Borromean windows of AAABB and its parts, in hollow wells

Particles move in the three-dimensional continuum at zero total momentum, with H = Σkᵢpᵢ² + gΣxᵢⱼ v(rᵢⱼ), p = −i∇ and v(r) = −r exp(−r). Here k = ħ²/2m is 1/3 for A and 1 for B, and x is 0 for AA, 1 for AB and 0 for BB. Like particles are bosons. For AAB, ABB, AAAB, AABB and AAABB, numbered as written, bound the critical g above which H has negative spectrum. Which can be bound while none of their parts is?

Bounds are rounded outwards (lower ones down, upper ones up), which can only narrow a proved window. The table's ratios come from the printed bounds, and are also rounded outwards.

Counting nodes at zero energy shows that p² + gv first binds at g₀ ∈ [0.67668, 0.67669]. So a pair binds at g₀(kᵢ + kⱼ)/x, which is in [0.9022, 0.9023] for AB.
If the kinetic energy T is at least Σaᵢⱼpᵢⱼ², with each pᵢⱼ conjugate to rᵢⱼ, then H ≥ 0 for g ≤ g₀ min(a/x). The naive shares (kᵢ + kⱼ)/(number of bodies − 1) drop each pair's overall motion, and Hall and Post's (kᵢ + kⱼ)(mᵢ + mⱼ)/Σm do not. Better still, take a simplex with squared edges Dᵢⱼ, put (Dⱼₗ − Dᵢₗ)/2Dᵢⱼ of each spectator's pₗ into pᵢⱼ, match T whenever pᵢ = −pⱼ and the rest vanish, and tune D until a is nearly proportional to x. Shares and their equations are exact rationals, used unrounded, and decimals of a/x are rounded down. In the other direction, a trial state has negative energy above g = ⟨T⟩/⟨−Σxv⟩.

AAB. For AB, the naive a/x = 2/3 gives 0.4511, and Hall and Post's 16/21 gives 0.5155. Edges D₁₂ = 23 and D₁₃ = 21 give p₁₂ = (p₁ − p₂)/2 and p₁₃ = (p₁ − p₃)/2 − (1/21)p₂. Matching needs
a₁₂ + 0.5998 a₁₃ ≈ 0.6667
(1/4) a₁₂ + 1.2046 a₁₃ ≈ 1.333
so T ≈ 0.003225 p₁₂² + 1.106 (p₁₃² + p₂₃²). Now a/x ≥ 1.106, and nothing binds up to 0.7484. A Gaussian with ⟨r²⟩ ≈ (35.6, 32.5) has ⟨T⟩ ≤ 0.1536 and ⟨Σxv⟩ ≤ −0.1390, so its energy is negative from g = 1.1051.

ABB. For AB, the naive a/x = 2/3 gives 0.4511, and Hall and Post's 16/15 gives 0.7217. Edges D₁₂ = 35 and D₂₃ = 61 give p₁₂ = (p₁ − p₂)/2 + (13/35)p₃ and p₂₃ = (p₂ − p₃)/2. Matching needs
1.0165 a₁₂ + (1/4) a₂₃ ≈ 1.333
1.5188 a₁₂ + a₂₃ ≈ 2
so T ≈ 1.309 (p₁₂² + p₁₃²) + 0.01260 p₂₃². Now a/x ≥ 1.308, and nothing binds up to 0.8850. A Gaussian with ⟨r²⟩ ≈ (32.5, 56.7) has ⟨T⟩ ≤ 0.1819 and ⟨Σxv⟩ ≤ −0.1390, so its energy is negative from g = 1.3087.

AAAB. For AB, the naive a/x = 4/9 gives 0.3007, and Hall and Post's 8/15 gives 0.3608. Edges D₁₂ = 29 and D₁₄ = 25 give p₁₂ = (p₁ − p₂)/2 and p₁₄ = (p₁ − p₄)/2 − (2/25)(p₂ + p₃). Matching needs
(3/2) a₁₂ + 0.6728 a₁₄ ≈ 0.6667
(1/2) a₁₂ + 1.3528 a₁₄ ≈ 1.333
so T ≈ 0.002836 (p₁₂² + p₁₃² + p₂₃²) + 0.9846 (p₁₄² + p₂₄² + p₃₄²). Now a/x ≥ 0.9845, and nothing binds up to 0.6661. A Gaussian with ⟨r²⟩ ≈ (37.7, 32.5) has ⟨T⟩ ≤ 0.2053 and ⟨Σxv⟩ ≤ −0.2085, so its energy is negative from g = 0.9847.

AABB. For AB, the naive a/x = 4/9 gives 0.3007, and Hall and Post's 2/3 gives 0.4511. Edges D₁₂ = 69, D₁₃ = 82 and D₃₄ = 120 give p₁₂ = (p₁ − p₂)/2, p₁₃ = (p₁ − p₃)/2 + (13/164)p₂ + (19/82)p₄ and p₃₄ = (p₃ − p₄)/2. Matching needs
a₁₂ + 0.7081 a₁₃ ≈ 0.6667
(1/4) a₁₂ + 1.4308 a₁₃ + (1/4) a₃₄ ≈ 1.333
2.1416 a₁₃ + a₃₄ ≈ 2
so T ≈ 0.009558 p₁₂² + 0.9280 (p₁₃² + p₁₄² + p₂₃² + p₂₄²) + 0.01253 p₃₄². Now a/x ≥ 0.9280, and nothing binds up to 0.6279. A Gaussian with ⟨r²⟩ ≈ (27.4, 32.5, 47.5) has ⟨T⟩ ≤ 0.2587 and ⟨Σxv⟩ ≤ −0.2781, so its energy is negative from g = 0.9303.

AAABB. For AB, the naive a/x = 1/3 gives 0.2255, and Hall and Post's 16/33 gives 0.3280. Edges D₁₂ = 39, D₁₄ = 42 and D₄₅ = 55 give p₁₂ = (p₁ − p₂)/2, p₁₄ = (p₁ − p₄)/2 + (1/28)(p₂ + p₃) + (13/84)p₅ and p₄₅ = (p₄ − p₅)/2. Matching needs
(3/2) a₁₂ + 0.8622 a₁₄ ≈ 0.6667
(1/2) a₁₂ + 1.7215 a₁₄ + (1/4) a₄₅ ≈ 1.333
2.5723 a₁₄ + a₄₅ ≈ 2
so T ≈ 0.0003583 (p₁₂² + p₁₃² + p₂₃²) + 0.7726 (p₁₄² + p₁₅² + p₂₄² + p₂₅² + p₃₄² + p₃₅²) + 0.01278 p₄₅². Now a/x ≥ 0.7725, and nothing binds up to 0.5227. A Gaussian with ⟨r²⟩ ≈ (30.1, 32.5, 42.6) has ⟨T⟩ ≤ 0.3221 and ⟨Σxv⟩ ≤ −0.4171, so its energy is negative from g = 0.7723.

Sums of correlated Gaussians (their number and time in brackets) give upper bounds. A cluster also has negative spectrum once any part of it does, which gives the better upper bound 0.9023 for ABB (from AB). The last column is the critical g relative to the g at which one of the cluster's pairs first binds, so it is at most 1.
cluster | critical g ≥ | ≤, small basis | ≤, large basis | ratio
AAB | 0.7484 | 0.8540 (8, 0.1 s) | 0.8504 (32, 1.6 s) | [0.829, 0.943]
ABB | 0.8850 | 0.9041 (8, 0.2 s) | 0.9030 (32, 0.8 s) | [0.980, 1.000]
AAAB | 0.6661 | 0.7997 (6, 0.4 s) | 0.7952 (28, 4.9 s) | [0.738, 0.882]
AABB | 0.6279 | 0.7651 (10, 0.4 s) | 0.7630 (48, 11 s) | [0.695, 0.846]
AAABB | 0.5227 | 0.6652 (6, 0.8 s) | 0.6626 (28, 20 s) | [0.579, 0.735]
AAB is bound with no bound part for 0.8504 < g ≤ 0.9022. For ABB no window below the pair's 0.9022 is proved. AAAB has negative spectrum before any pair does, but AAB is only excluded up to 0.7484, so which of them binds first is undecided. AABB has negative spectrum before any pair does, but AAB is only excluded up to 0.7484, so which of them binds first is undecided. AAABB has negative spectrum before any pair does, but AABB is only excluded up to 0.6279, so which of them binds first is undecided.